A moment bootstrap for the spinless model with two repulsions on the strained honeycomb lattice at n = 1/2

Spinless fermions move on an infinite two-dimensional lattice with sites A and B in each cell. Each cell's bonds, with the far end's cell offset in brackets, are of four types:
  α (zigzag chains): B–A(1,0), B–A(0,1), with t = 1, V = 3
  β (between chains): A–B, with t = 0.7, V = 2.1
  γ (farther pairs): A–A(1,0), B–B(1,0), A–A(0,1), B–B(0,1), with t = 0, V = 1.5
  δ (farther pairs): A–A(1,−1), B–B(1,−1), with t = 0, V = 1.5
Each site has nine bonds.

  H = Σ_bonds [−t T_ij + V q_i q_j],

with T_ij = c†_i c_j + h.c. and q_i = n_i − ½. There are n = 1/2 fermions per site, or 1 per cell, and e is the ground-state energy per site. Which families of operators raise the lower bound on e most?

Bounds on e are rounded outwards (lower ones down, upper ones up), and a tiny safety margin can shift even round values. Gaps and percentages come from the rounded bounds.

For any operators O_a, the matrix ⟨O_a† O_b⟩ is positive semidefinite. The expectation values (moments) of a ground state averaged over the symmetries of H, particle–hole included, obey this. So the least energy of all symmetric moments that do, and that have the given density, is a lower bound, which a sum of squares certifies. Sites are named by position, so B10 is site B of cell (1,0). The equation of motion
  [c(A11), H] = −[c(B01) + c(B10)] − 0.7 c(B11) + 1.5 [q(A01) + q(A02) + q(A10) + q(A12) + q(A20) + q(A21)] c(A11) + 3 [q(B01) + q(B10)] c(A11) + 2.1 q(B11) c(A11)
suggests which O to try.

Positive density matrices on single bonds, kept throughout, give e ≥ −3.4876. At that optimum the amplitudes g = ⟨c†_i c_j⟩ around a site have Σg² = 3 × 0.500² + 6 × 0.000² ≈ 0.750, above Pauli's limit ⟨n⟩(1 − ⟨n⟩) = 0.500 × 0.500 ≈ 0.250. Operators are taken from windows: those of radius 0 and 1, counted in bonds, around the sites B01 A02 B02 B10 A11 B11 A12 A21 hold 8 and 28 sites. Taking as O every c_i and c†_i in the largest window gives −2.8626.

Upper bounds come from trial states. Uncorrelated sites, filled at random, have energy 0. A Hartree–Fock state in a doubled cell (densities that differ by up to 0.76 on equivalent sites) gives e ≤ −1.1043. Separate strips holding 22/27 of the bonds, in matrix-product states of bond dimension 50, give e ≤ −1.0124. A gap is the distance from a lower bound to −1.1043, relative to the energy 1.1043 gained over the uncorrelated sites.

Each round now tries every remaining family and keeps the best. One-site operators fill the window of radius 1, and the others that of radius 0, which has 18 bonds. Here a pair i, j is a bond; a triple i, j, k is any three connected sites; l is two bonds from i. Adjoints are included. The 6-site ρ is the density matrix of the sites B00 A01 B01 A10 B10 A11. A ground state also has ⟨[H, O]⟩ = 0, which is tried for number-conserving O of low degree whose equation needs no new moments. Each entry is the rise of the rounded lower bound, in percent of the distance 1.7583 from −2.8626 to the upper bound, and 0 stands for anything under 0.05.
family | new moments at first | round 1 | round 2 | round 3 | round 4
{n_i, c†_i c_j} | 127 | 93.5 | kept | kept | kept
c_i c_j | 29 | 41.2 | 0.1 | 0 | 0
q_i c_j | 147 | 92.7 | 0.7 | 0.2 | kept
q_i q_j | 31 | 76.1 | 0 | 0 | 0
c†_i c_j c_k | 630 | 0 | 0.7 | 0.1 | 0.6
q_i q_j c_k | 685 | 92.6 | 0.4 | 0 | 0.5
c_i c_j c_k | 248 | 76.1 | 0.3 | 0 | 0.1
c†_i c_l | 31 | 0 | 1.1 | kept | kept
c_i c_l | 21 | 0 | 0 | 0 | 0
q_i c_l | 101 | 50.1 | 0.1 | 0 | 0.2
6-site ρ | 82 | 84.7 | 0.3 | 0 | 0
⟨[H, O]⟩ = 0 | 0 | no equations | 0 | 0 | 0
Once {n_i, c†_i c_j} is in, the gain from c†_i c_l grows from 0% to 1.1%. Once {n_i, c†_i c_j} is in, the gain from c†_i c_j c_k grows from 0% to 0.7%. Most of what q_i q_j c_k offered in round 1 is also supplied by {n_i, c†_i c_j}. Most of what q_i c_j offered in round 1 is also supplied by {n_i, c†_i c_j}.

In the ladder each row adds to those above it. The last columns are some uncertified means at one optimum. Sums and limits use their unrounded values.
added | moments | largest matrix | seconds for this solve alone | lower bound | gap | T_ij on α | q_i q_j on α | q_i q_j on β | q_i q_j on γ | q_i q_j on δ | Σg² | Pauli's limit
bonds only | 6 | 2 | <0.1 | −3.4876 | 216% | 1.000 | −0.250 | −0.250 | −0.250 | −0.250 | 0.750 | 0.250
c_i | 28 | 28 | <0.1 | −2.8626 | 159% | 0.582 | −0.250 | −0.250 | −0.250 | −0.250 | 0.211 | 0.250
{n_i, c†_i c_j} | 155 | 65 | 0.1 | −1.2189 | 10% | 0.547 | −0.145 | 0.046 | −0.090 | 0.051 | 0.167 | 0.250
c†_i c_l | 198 | 85 | 0.2 | −1.1998 | 8.6% | 0.529 | −0.137 | 0.031 | −0.084 | 0.038 | 0.159 | 0.250
q_i c_j | 303 | 85 | 0.2 | −1.1965 | 8.3% | 0.520 | −0.141 | 0.038 | −0.089 | 0.042 | 0.151 | 0.250
c†_i c_j c_k | 849 | 184 | 2 | −1.1854 | 7.3% | 0.512 | −0.141 | 0.040 | −0.090 | 0.043 | 0.146 | 0.250

From the bound −1.1854 after round 4, leaving out {n_i, c†_i c_j} costs 0.0129; q_i c_j costs 0.0124; c†_i c_j c_k costs 0.0111; c_i costs 0.0094; c†_i c_l costs 0.0031.

The gap 0.0811 of the best bound splits among the terms of H by the difference of their uncertified means:
term | coefficient per site | mean in the bound | in the best trial state | part of the gap
T_ij on α bonds | −1 | 0.51218 | 0.43723 | 0.0750
q_i q_j on α bonds | 3 | −0.14115 | −0.19367 | −0.1576
T_ij on β bonds | −0.35 | 0.24323 | 0.04418 | 0.0697
q_i q_j on β bonds | 1.05 | 0.03959 | 0.14539 | 0.1111
q_i q_j on γ bonds | 3 | −0.09031 | −0.14615 | −0.1675
q_i q_j on δ bonds | 1.5 | 0.04318 | 0.14342 | 0.1504

Result: −1.1854 ≤ e ≤ −1.1043, a gap of 7.3%.